He⁺ at 1 bohr from a dielectric: a lower bound from the local energy, built term by term

An electron is kept in z > 0 by a hard wall, and is at distance b from a nucleus B of charge 2, fixed on the z axis at z = 1. Its distance from B's mirror image A is a. The medium behind the wall gives each charge an image of −0.2 times that charge. E is the ground-state energy. In atomic units, without the constant Coulomb energy between A and B,
  H = −∇²/2 + V, with V = 2/(5a) − 2/b − 1/(20z).
A large variational calculation gives E ≈ −1.71060 (computed), and the continuum starts at −0.00125. The task is to prove a lower bound without a basis set.

Use the prolate spheroidal coordinates λ = (a + b)/2 and μ = (a − b)/2, and let p = λ² − μ², so that λ ≥ 1, 0 ≤ μ ≤ 1 and V = −1/(20λμ) − 8λ/(5p) − 12μ/(5p). The lowest state is unique and has no nodes, so it is a function of λ and μ. With Δ = ∇²,
  |∇λ|² = (λ² − 1)/p, |∇μ|² = (1 − μ²)/p, ∇λ·∇μ = 0, Δλ = 2λ/p, Δμ = −2μ/p.

The local energy of φ = exp(−S) is
  W = Hφ/φ = V + ΔS/2 − |∇S|²/2.
For any state ψ of this form, integration by parts gives ⟨ψ|H − W|ψ⟩ = ∫|∇ψ − ψ∇φ/φ|²/2 ≥ 0, so E ≥ inf W (Barta's inequality). Here S must be finite inside the region. It may have cusps, but no kink across a surface, which would add a delta function to W. W is concave in the coefficients of S, so optimizing them is a convex problem with one constraint for each configuration, and only a few constraints are active. Adding a multiple of f to S changes W at the rate Δf/2 − ∇S·∇f. It can raise the best bound by at most its coefficient times the sum of these rates, weighted by the active constraints' Lagrange multipliers. Limits are for ε → 0⁺. Where W diverges, the constraint is that its leading coefficient is not negative, and the rates are those of that coefficient. The rates use the printed coefficients. Multipliers and optimized values are only computed. The multipliers add up to 1, apart from those where W diverges, and negligible ones are left out. “Proved” means that W ≥ the bound, with its denominators cleared, was verified rigorously for all configurations by Bernstein subdivision. Proved bounds are rounded down, and the gaps and their percentages come from the bounds and E as printed.

Start with S = αλ + βμ + γ ln(λμ), for which
  W = −γ(λ² − 1)/(2λ²p) − γ(1 − μ²)/(2μ²p) − 1/(20λμ) + (5α − 8)λ/(5p) − (5β + 12)μ/(5p) − (γ/λ + α)²(λ² − 1)/(2p) − (1 − μ²)(γ/μ + β)²/(2p).
With γ = −0.03, β = −2.03 and α = 1.97, E ≥ −1.99 is proved, which leaves a gap of 0.28 to the computed E.
At the optimum, the active constraints are:
  (1) λ = 1/ε + 1, μ = 0.6ε (far away): W → −α²/2 − 25γ²/18 − 25γ/18 − 1/12, multiplier 0.59
  (2) λ = 1, μ = 0.34 (between A and B, 0.66 from B): multiplier 0.41
  (3) λ = 1 + ε, μ = 1 (at B): εW → α/2 − β/2 − 2, multiplier 1.4
Constraint (2) lies on λ = 1, where
  W = −γ/(2μ²) − 1/(20μ) + (5α − 8)/(5(1 − μ²)) − (5β + 12)μ/(5(1 − μ²)) − (γ/μ + β)²/2.

Each new term comes from a scan of simple ones, with constants sized from the variational wave function. Every candidate in turn is added, with all the coefficients roughly optimized, and one is picked by how much of the gap it closes, with a penalty for a long Δf. The other candidates shown are sampled afterwards, favouring those that gain, but leaving out any that beat it or nearly tie. Pairs of the candidates shown are tried too, though some may be skipped. A pair is kept only if it looks clearly better than those tried that include the term picked and have no tiny coefficient. The search also tries dropping a term that it added earlier, or changing any constant in it. These tries are reported only when they are adopted.

Round 1. About 70 candidates are tried for a term δf, including these:
  f = ln(5 + λ), Δf = (2λ/(5 + λ) − (λ² − 1)/(5 + λ)²)/p.
  f = ln(0.5 + λ), Δf = (2λ/(0.5 + λ) − (λ² − 1)/(0.5 + λ)²)/p.
  f = ln(0.3 + λμ), Δf = (μ² − λ²)/(p(0.3 + λμ)²).
  f = λμ⁴, Δf = 6λ(2μ² − 3μ⁴)/p.
With all the coefficients optimized again:
  f | rates at (1), (2), (3) | weighted sum | best δ | bound
  ln(5 + λ) | 0, 0.19, 0.083 | 0.19 | 8.3 | −1.843
  ln(0.5 + λ) | 0, 0.75, 0.33 | 0.77 | 0.72 | −1.829
  ln(0.3 + λμ) | −0.56, 2.1, 0 | 0.53 | 0.46 | −1.882
  λμ⁴ | 0, 0.98, −1.5 | −1.7 | no gain (meaning under about 1% of what is left to gain)
Keep ln(0.5 + λ), so that S = αλ + βμ + γ ln(λμ) + δ ln(0.5 + λ).
With δ = 0.7, γ = −0.3, β = −1.74 and α = 1.8, E ≥ −1.835 is proved, which leaves a gap of 0.12.
At the optimum, the active constraints are:
  (1) λ = 1.56, μ = 0.38 (1.2 from B): multiplier 0.86
  (2) λ = 1.3, μ = 1 (on the axis, 0.30 from B): multiplier 0.14
  (3) λ = 1 + ε, μ = 1 (at B): εW → α/2 − β/2 + δ/3 − 2, multiplier 0.95
Constraint (2) lies on μ = 1, where
  W = −γ/(2λ²) − 1/(20λ) + δλ/((0.5 + λ)(λ² − 1)) − δ/(2(0.5 + λ)²) − (5β + 12)/(5(λ² − 1)) + (5α − 8)λ/(5(λ² − 1)) − (γ/λ + α + δ/(0.5 + λ))²/2.

Round 2. About 60 candidates are tried for a term ηf, including these:
  f = ln(5 + λ + μ), Δf = (2(λ − μ)/(5 + λ + μ) + (μ² − λ²)/(5 + λ + μ)²)/p.
  f = ln(0.2 + μ²), Δf = (2(1 − 3μ²)/(0.2 + μ²) + 4(μ⁴ − μ²)/(0.2 + μ²)²)/p.
  f = μ⁵, Δf = 10(2μ³ − 3μ⁵)/p.
  f = 1/(1.5 + μ), Δf = (2μ/(1.5 + μ)² + 2(1 − μ²)/(1.5 + μ)³)/p.
  f = μ²/λ², Δf = 2(1/λ² − 3μ²/λ⁴ − 2μ²/λ²)/p.
With all the coefficients optimized again:
  f | rates at (1), (2), (3) | weighted sum | best η | bound
  ln(5 + λ + μ) | 0.024, −0.22, 0 | −0.010 | −0.53 | −1.825
  ln(0.2 + μ²) | 1.9, −2.4, −0.83 | 0.51 | 0.27 | −1.744
  μ⁵ | 0.29, −7.2, −2.5 | −3.1 | −0.030 | −1.783
  1/(1.5 + μ) | −0.164, 0.232, 0.08 | −0.033 | −4.7 | −1.734
  μ²/λ² | 0.48, −0.60, −2 | −1.6 | −0.0063 | −1.821
Keep 1/(1.5 + μ), so that S = αλ + βμ + γ ln(λμ) + δ ln(0.5 + λ) + η/(1.5 + μ).
With η = −4.75, δ = 2.06, γ = −0.997, β = −1.872 and α = 1.515, E ≥ −1.735 is proved, which leaves a gap of 0.024.
At the optimum, the active constraints are:
  (1) λ = 1.53, μ = 0.55 (0.98 from B): multiplier 0.7697
  (2) λ = 1.49, μ = 0.89 (0.60 from B): multiplier 0.2
  (3) λ = 1, μ = 0.97 (between A and B, 0.030 from B): multiplier 0.03
  (4) λ = 1/ε + 1, μ = 0.04ε (far away): W → −α²/2 − 625γ²/2 − 625γ/2 − 5/4, multiplier 0.0003

Round 3. Try other constants in the term ln(0.5 + λ), written as ln(k + λ):
  k = 0.1: −1.7210
  k = 0.2: −1.7246
  k = 1: −1.7462
  k = 3: −1.7678
Keep k = 0.1, so that S = αλ + βμ + γ ln(λμ) + δ ln(0.1 + λ) + η/(1.5 + μ).
With η = −4.67, δ = 1.2, γ = −0.988, β = −1.864 and α = 1.793, E ≥ −1.7215 is proved, which leaves a gap of 0.011.
At the optimum, the active constraints are:
  (1) λ = 1.54, μ = 0.53 (1.0 from B): multiplier 0.71
  (2) λ = 1.36, μ = 0.9 (0.46 from B): multiplier 0.25
  (3) λ = 1, μ = 0.96 (between A and B, 0.040 from B): multiplier 0.03
  (4) λ = 1/ε + 1, μ = 0.23ε (far away): W → −α²/2 − 5000γ²/529 − 5000γ/529 − 5/23, multiplier 0.01

Round 4. About 55 candidates are tried for a term ζf, including these:
  f = ln(1 + λμ), Δf = (μ² − λ²)/(p(1 + λμ)²).
  f = μ²/λ, Δf = 2(1/λ − μ²/λ³ − 3μ²/λ)/p.
  f = μ²/(0.5 + μ²), Δf = 4(1 − 9μ² + 2μ⁴)/((1 + 2μ²)³(λ² − μ²)).
One more from the sample is left out, because its weighted sum of rates is unreliable.
With all the coefficients optimized again:
  f | rates at (1), (2), (3), (4) | weighted sum | best ζ | bound
  ln(1 + λμ) | 0.24, −0.49, 0.95, 3.2 | 0.11 | 0.028 | −1.7182
  μ²/λ | 0.77, −0.12, −30, 0 | −0.38 | −0.0056 | −1.7196
  μ²/(0.5 + μ²) | 0.43, −0.33, −5.2, 0 | 0.067 | 0.047 | −1.7186
Keep ln(1 + λμ), so that S = αλ + βμ + γ ln(λμ) + δ ln(0.1 + λ) + η/(1.5 + μ) + ζ ln(1 + λμ).
With ζ = 0.028, η = −4.6, δ = 1.19, γ = −0.996, β = −1.8612 and α = 1.7944, E ≥ −1.7185 is proved, which leaves a gap of 0.0079.
At the optimum, the active constraints are:
  (1) λ = 1.46, μ = 0.99 (0.47 from B): multiplier 0.475
  (2) λ = 1.56, μ = 0.49 (1.1 from B): multiplier 0.31
  (3) λ = 1, μ = 0.6 (between A and B, 0.40 from B): multiplier 0.16
  (4) λ = 1, μ = 0.86 (between A and B, 0.14 from B): multiplier 0.05
  (5) λ = 1/ε + 1, μ = 0.16ε (far away): W → −α²/2 − 625γ²/32 − 625γζ/116 − 625ζ²/1682 − 625γ/32 − 625ζ/1682 − 5/16, multiplier 0.005

Round 5. About 45 candidates are tried for a term κf, including these:
  f = 1/λ², Δf = 2(1/λ² − 3/λ⁴)/p.
  f = ln(2 − μ²), Δf = (2(3μ² − 1)/(2 − μ²) + 4(μ⁴ − μ²)/(2 − μ²)²)/p.
  f = 1/λ, Δf = −2/(λ³p).
  f = μ²/(0.5 + λ), Δf = (2(1 − 3μ²)/(0.5 + λ) − 2λμ²/(0.5 + λ)² + 2μ²(λ² − 1)/(0.5 + λ)³)/p.
  f = μ/λ, Δf = −2(μ/λ³ + μ/λ)/p.
One more from the sample is left out, because its weighted sum of rates is unreliable.
With all the coefficients optimized again:
  f | rates at (1), (2), (3), (4), (5) | weighted sum | best κ | bound
  1/λ² | 1.0, 0.60, −3.1, −7.7, 0 | −0.22 | −0.013 | −1.7161
  ln(2 − μ²) | 1.55, −0.648, −1.99, −0.190, 0 | 0.21 | 0.0046 | −1.7178
  1/λ | 0.591, 0.385, −1.56, −3.84, 0 | −0.042 | −0.036 | −1.7169
  μ²/(0.5 + λ) | −0.55, 0.56, 1.6, −1.9, 0 | 0.073 | 0.0051 | −1.7180
  μ/λ | 0.021, 0.65, 0.59, −4.4, 0 | 0.086 | 0.0049 | −1.7180
Keep 1/λ², so that S = αλ + βμ + γ ln(λμ) + δ ln(0.1 + λ) + η/(1.5 + μ) + ζ ln(1 + λμ) + κ/λ².
With κ = −0.013, ζ = 0.03, η = −4.54, δ = 1.12, γ = −0.9896, β = −1.858 and α = 1.8267, E ≥ −1.7164 is proved, which leaves a gap of 0.0058.

In all, S = 1.8267λ − 1.858μ − 0.9896 ln(λμ) + 1.12 ln(0.1 + λ) − 4.54/(1.5 + μ) + 0.03 ln(1 + λμ) − 0.013/λ²
gives E ≥ −1.7164. The gap is 2.1% of the first one, and 0.34% of the binding energy. Optimized, all the terms give −1.7161, and leaving out one that was added earlier would give:
  without ln(0.1 + λ): −1.833
  without 1/(1.5 + μ): −1.816
  without ln(1 + λμ): −1.7200